Building the Kantorovich potential of three electrons on 6 sites of a triangular lattice

A finite lattice model has three electrons, at most one per site. Along two unit vectors at 60°, the sites are A (0,0), B (1,0), C (2,0), D (0,1), E (2,1), F (0,2):

  A B C
   D   E
    F

The gate-screened pair energy 100(1/r − 1/√(r² + 36)) is rounded to w = 84, 42, 34, 23 at squared distances r² = 1, 3, 4, 7. The mean occupations are ρ = A 0.25, B 0.9, C 0.5, D 0.75, E 0.25, F 0.35. A plan is a mixture of configurations (lists of occupied sites) with these means, and V is the least mean repulsion of any plan. No quantum state with these occupations has less.

The pair energies are
   B  C  D  E  F
A 84 34 84 23 34
B    84 84 42 42
C       42 84 34
D          34 84
E             42

Given any potential u on the sites, call a configuration's repulsion minus its sum of u its net energy. If c is the lowest of the 20 net energies, averaging gives V ≥ c + Σ u_i ρ_i. Start from the Hartree potential Σ_{j≠i} w_ij ρ_j, rounded: u = A 173, B 151, C 149, D 156, E 126, F 137. The lowest is ACF, with c = 102 − 173 − 149 − 137 = −357, so V ≥ −357 + 450.1 = 93.1.

If every lowest configuration has at most k electrons in a set S, but ρ(S) > k, raising u on S by δ gains δ(ρ(S) − k), until a fuller configuration ties. Each step scans many sets for an S with a large gain. It lists the configurations that are lowest, then one that ties with them soonest and its present net energy.
1. S = BD has ρ = 1.65 but gets none from ACF. ACD has 1 there, at 160 − 173 − 149 − 156 = −318, so δ = 39. Now u = (173, 190, 149, 195, 126, 137), c = −357, V ≥ 157.45.
2. S = BCDF has ρ = 2.5 but gets 2 from ACD, ACF. BCD has 3 there, at 210 − 190 − 149 − 195 = −324, so δ = 33. Now u = (173, 223, 182, 228, 126, 170), c = −423, V ≥ 173.95.
3. S = BEF has ρ = 1.5 but gets at most 1 from ACD, ACF, BCD. BDE has 2 there, at 160 − 223 − 228 − 126 = −417, so δ = 6. Now u = (173, 229, 182, 228, 132, 176), c = −429, V ≥ 176.95.
4. S = AB has ρ = 1.15 but gets 1 from ACF, BCD, BDE. ABF has 2 there, at 160 − 173 − 229 − 176 = −418, so δ = 11. Now u = (184, 240, 182, 228, 132, 176), c = −440, V ≥ 178.6.
5. S = DF has ρ = 1.1 but gets 1 from ABF, ACF, BCD, BDE. BDF has 2 there, at 210 − 240 − 228 − 176 = −434, so δ = 6. Now u = (184, 240, 182, 234, 132, 182), c = −446, V ≥ 179.2.

The lowest configurations can now be mixed into ρ, and such a plan attains the bound:
probability | configuration | repulsion | sum of u
0.4 | BCD | 84 + 84 + 42 = 210 | 656
0.25 | BDE | 84 + 42 + 34 = 160 | 606
0.15 | ABF | 84 + 34 + 42 = 160 | 606
0.1 | ACF | 34 + 34 + 34 = 102 | 548
0.1 | BDF | 84 + 42 + 84 = 210 | 656
Hence V = 0.4·210 + 0.25·160 + 0.15·160 + 0.1·102 + 0.1·210 = 179.2, which is 45.59 below the mean field, Σ_{i<j} w_ij ρ_i ρ_j ≈ 224.79. Relative to that 45.59, the gap was 189% initially, 48% after step 1, 4.9% after step 3 and 1.3% after step 4.